Li²⁺ in a spherical cavity: local-energy bounds

In atomic units, H = −½∇² − 3/r acts in the 3D continuum region r < 3, with ψ = 0 at r = 3. Bound E, the lowest level with ℓ = 1, from both sides. Levels are counted within that sector.

Bounds, including intermediate ones, are rounded outwards (lower ones down, upper ones up). Gaps and shortfalls come from the printed numbers.

Removing the wall at r = 3 lowers every level, to the Coulomb level n = 1 + 1 = 2, so E ≥ −3²/(2·2²) = −1.125. The tangent 3/r ≤ (35/32)/r² + 72/35 turns the empty cavity's Bessel order 3/2 into 1/4. That function's first positive zero exceeds 2.78, so E ≥ 2.78²/18 − 72/35 ≥ −1.628.

Put r = 3x and write the radial function as r f(x). On 0 < x < 1,
  Hf = [−x f″ − 4f′ − 18f]/(18x).
The boundary condition is f(1) = 0. If f > 0 inside, E lies between the extremes of the local energy e = Hf/f (Barta). For e to stay finite, f needs f′(0) = −(9/2)f(0) (the cusp) and f″(1) = −4f′(1).

For f = a₀ + a₁x + a₂x² + a₃x³ that means 9a₀ + 2a₁ = 0, a₀ + a₁ + a₂ + a₃ = 0 and 2a₁ + 5a₂ + 9a₃ = 0, so f = 8 − 36x + 45x² − 17x³ = (1 − x)(8 − 28x + 17x²). It has a zero between 0 and 1/2, since f(1/2) = −7/8, and gives no bound.

Degree 8 allows:
  f = (1 − x)(38 − 133x + 243x² − 295x³ + 252x⁴ − 146x⁵ + 51x⁶ − 8x⁷) = 38 − 171x + 376x² − 538x³ + 547x⁴ − 398x⁵ + 197x⁶ − 59x⁷ + 8x⁸,
  f′ = −171 + 752x − 1614x² + 2188x³ − 1990x⁴ + 1182x⁵ − 413x⁶ + 64x⁷,
  f″ = 752 − 3228x + 6564x² − 7960x³ + 5910x⁴ − 2478x⁵ + 448x⁶,
  18x·Hf = −682x + 2916x² − 5632x³ + 6074x⁴ − 3474x⁵ + 584x⁶ + 358x⁷ − 144x⁸,
  e = (−341 + 1117x − 1699x² + 1338x³ − 399x⁴ − 107x⁵ + 72x⁶)/(342 − 1197x + 2187x² − 2655x³ + 2268x⁴ − 1314x⁵ + 459x⁶ − 72x⁷).
Expand both polynomials in x^j(1 − x)^(7 − j):
j | numerator | denominator | ratio
0 | −341 | 342 | −0.9971
1 | −1270 | 1197 | −1.0610
2 | −2158 | 2187 | −0.9867
3 | −2337 | 2295 | −1.0183
4 | −1632 | 1548 | −1.0543
5 | −672 | 657 | −1.0228
6 | −167 | 162 | −1.0309
7 | −19 | 18 | −1.0556
The denominators are positive, so f has no other zero and e is a weighted mean of the ratios. Rows 1 and 2 prove −1.0610 ≤ E ≤ −0.9867. Subdivision sharpens that to −1.0556 ≤ E ≤ −0.9970, with e least at x = 1.

Degree 9 does better:
  f = (1 − x)(94 − 329x + 605x² − 756x³ + 703x⁴ − 491x⁵ + 244x⁶ − 76x⁷ + 11x⁸) = 94 − 423x + 934x² − 1361x³ + 1459x⁴ − 1194x⁵ + 735x⁶ − 320x⁷ + 87x⁸ − 11x⁹,
  f′ = −423 + 1868x − 4083x² + 5836x³ − 5970x⁴ + 4410x⁵ − 2240x⁶ + 696x⁷ − 99x⁸,
  f″ = 1868 − 8166x + 17508x² − 23880x³ + 22050x⁴ − 13440x⁵ + 4872x⁶ − 792x⁷,
  18x·Hf = −1726x + 7686x² − 16354x³ + 21498x⁴ − 18198x⁵ + 9170x⁶ − 1896x⁷ − 378x⁸ + 198x⁹,
  e = (−863 + 2980x − 5197x² + 5552x³ − 3547x⁴ + 1038x⁵ + 90x⁶ − 99x⁷)/(846 − 2961x + 5445x² − 6804x³ + 6327x⁴ − 4419x⁵ + 2196x⁶ − 684x⁷ + 99x⁸).
Expand both polynomials in x^j(1 − x)^(8 − j):
j | numerator | denominator | ratio
0 | −863 | 846 | −1.0201
1 | −3924 | 3807 | −1.0307
2 | −8501 | 8406 | −1.0113
3 | −11378 | 11061 | −1.0287
4 | −9852 | 9567 | −1.0298
5 | −5598 | 5490 | −1.0197
6 | −2097 | 2043 | −1.0264
7 | −459 | 450 | −1.0200
8 | −46 | 45 | −1.0222
Rows 1 and 2, rounded outwards, prove −1.0308 ≤ E ≤ −1.0113. Subdivision sharpens that to −1.0246 ≤ E ≤ −1.0200, with e least near x = 0.61.

The next level in the sector is Δ ≈ 1.86 higher. Polynomials fitted to flatten e about a numerical solution's energy, checked exactly, give:
degree | lower | upper | gap/Δ | seconds
5 | −1.36 | −0.53 | 0.45 | 0.006
7 | −1.040 | −1.006 | 0.018 | 0.008
9 | −1.02385 | −1.02323 | 3.3e-4 | 0.01
11 | −1.0235502 | −1.0235426 | 4.1e-6 | 0.02
14 | −1.0235464188 | −1.0235464134 | 2.9e-9 | 0.03

At E ≈ −1.0235 the eigenfunction's series begins 1 − 4.5x + 9.94x² − 14.5x³ + 15.9x⁴ − 13.9x⁵, and f/94 begins 1 − 4.5x + 9.94x² − 14.5x³ + 15.5x⁴ − 12.7x⁵. The printed f of degree 9 has ⟨r⟩ ≈ 1.372, against 1.372 for the eigenfunction (both uncertified). Its bounds are 0.0025 Δ apart, while its mean energy is only 6.7e-8 Δ above E (from unrounded values). The comparison bounds fall short of the best upper bound by 0.055 Δ (free atom) and 0.32 Δ (inverse-square tangent).

Local-energy bounds on the lowest level at four values of ℓ:
ℓ | lower | upper
0 | −4.5000 | −4.4999
1 | −1.0236 | −1.0235
2 | 0.1260 | 0.1261
3 | 1.1586 | 1.1587
So E lies above the lowest level of ℓ = 0, and below every level of ℓ = 2 and 3.